Diamagnetism and the Landau bound combined

(a) A particle in the plane has H = Π² + V, where Π = p − A and ħ = 2m = 1. The field curl A is B = 8r², and V = r² − r. Enclose its lowest energy E₀ over all angular momenta.
(b) As in (a), with V = 3r² − r.
(c) As in (a), with V = 4r² − r.

Bounds are rounded outwards (lower ones down, upper ones up). Gaps and percentages come from the rounded numbers as printed.

(a) As [Π₁, Π₂] = iB, Π² − B is a square. By the diamagnetic inequality also Π² ≥ div W − W² for any radial field W, with div W = W′ + W/r. Mixing them in shares θ and 1 − θ gives H ≥ U = V + θB + (1 − θ)(div W − W²).

θ = 1 has U = 9r² − r, and
  U + 1/36 = 9r² − r + 1/36 = 9(r − 1/18)² ≥ 0
so E₀ ≥ −1/36 > −0.03.

θ = 0 with W = 2r/3 has
  U = r² − r + (4/3 − 4r²/9) = 5r²/9 − r + 4/3
  U − 7/8 = 5r²/9 − r + 11/24 = (5/9)(r − 9/10)² + 1/120 ≥ 0
so E₀ ≥ 7/8 > 0.87.

θ = 1/2 with W = 3r has
  U = r² − r + (1/2)·8r² + (1/2)(6 − 9r²) = r²/2 − r + 3
  U − 5/2 = r²/2 − r + 1/2 = (1/2)(r − 1)² ≥ 0
so E₀ ≥ 5/2 = 2.5.

Upper bound. Take A azimuthal, of size 2r³. Radial states see the potential 4r⁶ + r² − r. The state ψ = e^(−a²r²/2) has ⟨rⁿ⁺²⟩/⟨rⁿ⟩ = (n + 2)/(2a²) and ⟨r⟩ = √π/(2a), and kinetic energy a². So ⟨H⟩ = a² + 24/a⁶ + 1/a² − √π/(2a), which has a minimum near a = 1.71, and a = 5/3 gives E₀ ≤ 25/9 + 17496/15625 + 9/25 − 3√π/10 < 3.73.

So 2.50 ≤ E₀ ≤ 3.73, a gap of 33% of ⟨Π²⟩ (3.69). Numerically (uncertified) E₀ ≈ 3.514. On the same scale the lower bounds −0.03, 0.87 and 2.50 miss it by 96%, 72% and 27%, and the upper by 5.9%.

(b) θ = 1 has U = 11r² − r, and
  U + 1/44 = 11r² − r + 1/44 = 11(r − 1/22)² ≥ 0
so E₀ ≥ −1/44 > −0.03.

θ = 0 with W = 3r/2 has
  U = 3r² − r + (3 − 9r²/4) = 3r²/4 − r + 3
  U − 8/3 = 3r²/4 − r + 1/3 = (3/4)(r − 2/3)² ≥ 0
so E₀ ≥ 8/3 > 2.66.

θ = 1/3 with W = 8r/3 has
  U = 3r² − r + (1/3)·8r² + (2/3)(16/3 − 64r²/9) = 25r²/27 − r + 32/9
  U − 13/4 = 25r²/27 − r + 11/36 = (25/27)(r − 27/50)² + 8/225 ≥ 0
so E₀ ≥ 13/4 = 3.25.

Upper bound. Take A azimuthal, of size 2r³. Radial states see the potential 4r⁶ + 3r² − r. The state ψ = e^(−a²r²/2) has ⟨rⁿ⁺²⟩/⟨rⁿ⟩ = (n + 2)/(2a²) and ⟨r⟩ = √π/(2a), and kinetic energy a². So ⟨H⟩ = a² + 24/a⁶ + 3/a² − √π/(2a), which has a minimum near a = 1.76, and a = 5/3 gives E₀ ≤ 25/9 + 17496/15625 + 27/25 − 3√π/10 < 4.45.

So 3.25 ≤ E₀ ≤ 4.45, a gap of 32% of ⟨Π²⟩ (3.73). Numerically (uncertified) E₀ ≈ 4.233. On the same scale the lower bounds −0.03, 2.66 and 3.25 miss it by 114%, 42% and 26%, and the upper by 5.8%.

(c) θ = 1 has U = 12r² − r, and
  U + 1/48 = 12r² − r + 1/48 = 12(r − 1/24)² ≥ 0
so E₀ ≥ −1/48 > −0.03.

θ = 0 with W = 7r/4 has
  U = 4r² − r + (7/2 − 49r²/16) = 15r²/16 − r + 7/2
  U − 97/30 = 15r²/16 − r + 4/15 = (15/16)(r − 8/15)² ≥ 0
so E₀ ≥ 97/30 > 3.23.

θ = 1/3 with W = 3r has
  U = 4r² − r + (1/3)·8r² + (2/3)(6 − 9r²) = 2r²/3 − r + 4
  U − 29/8 = 2r²/3 − r + 3/8 = (2/3)(r − 3/4)² ≥ 0
so E₀ ≥ 29/8 > 3.62.

Upper bound. Take A azimuthal, of size 2r³. Radial states see the potential 4r⁶ + 4r² − r. The state ψ = e^(−a²r²/2) has ⟨rⁿ⁺²⟩/⟨rⁿ⟩ = (n + 2)/(2a²) and ⟨r⟩ = √π/(2a), and kinetic energy a². So ⟨H⟩ = a² + 24/a⁶ + 4/a² − √π/(2a), which has a minimum near a = 1.79, and a = 7/4 gives E₀ ≤ 49/16 + 98304/117649 + 64/49 − 2√π/7 < 4.70.

So 3.62 ≤ E₀ ≤ 4.70, a gap of 29% of ⟨Π²⟩ (3.76). Numerically (uncertified) E₀ ≈ 4.571. On the same scale the lower bounds −0.03, 3.23 and 3.62 miss it by 122%, 36% and 25%, and the upper by 3.4%.